A one-dimensional mixture of three Bose gases and one Fermi gas with contact repulsion

Spinless particles fill an infinite line, with ħ = 1, total density 1 and pair potentials λc δ(x − x′). We bound the ground-state energy per particle, E, at λ = 0.02, 0.1, 0.5 and 5.

Species | Density | Mass | c with A | c with B | c with C | c with D
A (boson) | 0.1 | 1 | 2 | 1 | 1 | 4
B (boson) | 0.3 | 0.5 | 1 | 6 | 1 | 1
C (boson) | 0.5 | 4 | 1 | 1 | 6 | 1
D (fermion) | 0.1 | 2 | 4 | 1 | 1 | –

Bounds on E and e(γ) are rounded outwards (lower ones down, upper ones up). Gaps come from the printed numbers.

A Lieb–Liniger gas of density n, inverse mass μ and coupling g has the energy density μn³e(γ)/2, with γ = g/(μn). Here e rises from γ at weak coupling to π²/3, and is enclosed from its integral equation, at the unrounded γ. The lowest state of any symmetry is bosonic, so this is a lower bound for any set of species that share μ and g. Split H into such pieces, where the μ's of those that hold a species add to at most its 1/mass, and the g's of those that hold a pair to at most its λc. The pieces' energies add to a lower bound. Like fermions never meet, so their coupling counts as ∞.

λ | Piece | n | μ | g | γ | e(γ) ≥ | Energy
0.02 | ABCD | 1 | 0.072 | 0.02 | 0.278 | 0.2206 | 0.007942
0.02 | AD | 0.2 | 0.043 | 0.02 | 2.33 | 1.158 | 0.000199
0.02 | B | 0.3 | 1.928 | 0.1 | 0.173 | 0.1443 | 0.003756
0.02 | C | 0.5 | 0.178 | 0.1 | 1.12 | 0.6982 | 0.007767
0.02 | D | 0.1 | 0.385 | ∞ | ∞ | 3.289 | 0.000633
So E ≥ 0.02029. Unused coupling: AD 0.04.
0.1 | ABCD | 1 | 0.098 | 0.1 | 1.02 | 0.6490 | 0.03180
0.1 | AD | 0.2 | 0.22 | 0.1 | 2.27 | 1.141 | 0.00100
0.1 | B | 0.3 | 1.902 | 0.5 | 0.876 | 0.5770 | 0.01482
0.1 | C | 0.5 | 0.152 | 0.5 | 6.58 | 1.992 | 0.01892
0.1 | D | 0.1 | 0.182 | ∞ | ∞ | 3.289 | 0.00030
So E ≥ 0.0668. Unused coupling: AD 0.2.
0.5 | ABCD | 1 | 0.215 | 0.5 | 2.33 | 1.158 | 0.1245
0.5 | AD | 0.2 | 0.285 | 0.42 | 7.37 | 2.082 | 0.0024
0.5 | A | 0.1 | 0.5 | 0.08 | 1.60 | 0.9023 | 0.0002
0.5 | B | 0.3 | 1.785 | 2.5 | 4.67 | 1.712 | 0.0413
0.5 | C | 0.5 | 0.035 | 2.5 | 143 | 3.199 | 0.0070
So E ≥ 0.175. Unused coupling: AD 1.08.
5 | ABCD | 1 | 0.25 | 4.2 | 16.8 | 2.635 | 0.3294
5 | ABD | 0.5 | 0.25 | 0.76 | 6.08 | 1.929 | 0.0301
5 | A | 0.1 | 0.5 | 5.04 | 101 | 3.163 | 0.0008
5 | B | 0.3 | 1.5 | 25.04 | 55.6 | 3.065 | 0.0621
So E ≥ 0.422. Unused coupling: AB 0.04, AC 0.8, AD 15.04, BC 0.8, BD 0.04, CC 25.8, CD 0.8.

From above, a group of species shares one Lieb–Liniger wavefunction, with μ averaged over its particles and g over its pairs. Groups that overlap are independent, and add the mean field λc n n′ for each two of their species. Separate domains divide the line; n is then the density inside one, and its energy is weighted by its share.

λ | Group | Domain (share) | n | μ | g | γ | e(γ) ≤ | Energy
0.02 | A | 1 (1) | 0.1 | 1 | 0.04 | 0.400 | 0.30292 | 0.000151
0.02 | B | 1 (1) | 0.3 | 2 | 0.12 | 0.200 | 0.16463 | 0.004445
0.02 | C | 1 (1) | 0.5 | 0.25 | 0.12 | 0.960 | 0.61942 | 0.009678
0.02 | D | 1 (1) | 0.1 | 0.5 | ∞ | ∞ | 3.2899 | 0.000822
Mean field adds 0.007000, so E ≤ 0.02210.
0.1 | A | 1 (1) | 0.1 | 1 | 0.2 | 2.00 | 1.051 | 0.00053
0.1 | B | 1 (1) | 0.3 | 2 | 0.6 | 1.00 | 0.6393 | 0.01726
0.1 | C | 1 (1) | 0.5 | 0.25 | 0.6 | 4.80 | 1.736 | 0.02713
0.1 | D | 1 (1) | 0.1 | 0.5 | ∞ | ∞ | 3.290 | 0.00082
Mean field adds 0.03500, so E ≤ 0.0808.
0.5 | AD | 1 (1) | 0.2 | 0.75 | ∞ | ∞ | 3.290 | 0.0099
0.5 | B | 1 (1) | 0.3 | 2 | 3 | 5.00 | 1.769 | 0.0478
0.5 | C | 1 (1) | 0.5 | 0.25 | 3 | 24.0 | 2.807 | 0.0439
Mean field adds 0.1550, so E ≤ 0.257.
5 | AB | 1 (0.52) | 10/13 | 1.75 | 19.375 | 14.4 | 2.548 | 0.5277
5 | C | 2 (0.38) | 25/19 | 0.25 | 30 | 91.2 | 3.151 | 0.3410
5 | D | 3 (0.1) | 1 | 0.5 | ∞ | ∞ | 3.290 | 0.0823
So E ≤ 0.951.

Method | λ = 0.02 | λ = 0.1 | λ = 0.5 | λ = 5
E ≥, pieces of one species (0.04 s per λ) | 0.01509 | 0.0457 | 0.093 | 0.135
E ≥, pieces of up to two species (0.1 s) | 0.01975 | 0.0638 | 0.151 | 0.315
E ≥, pieces of up to three species (0.2 s) | 0.02008 | 0.0657 | 0.166 | 0.375
E ≥, pieces of up to four species (0.2 s) | 0.02029 | 0.0668 | 0.175 | 0.422
E ≤, all independent | 0.02210 | 0.0808 | 0.269 | 1.886
E ≤, one group | 1.43932 | 1.4394 | 1.440 | 1.440
E ≤, all apart | 0.06086 | 0.1932 | 0.492 | 0.960
E ≤, best grouping | 0.02210 | 0.0808 | 0.257 | 0.951
best gap/upper bound | 8.2% | 17% | 32% | 56%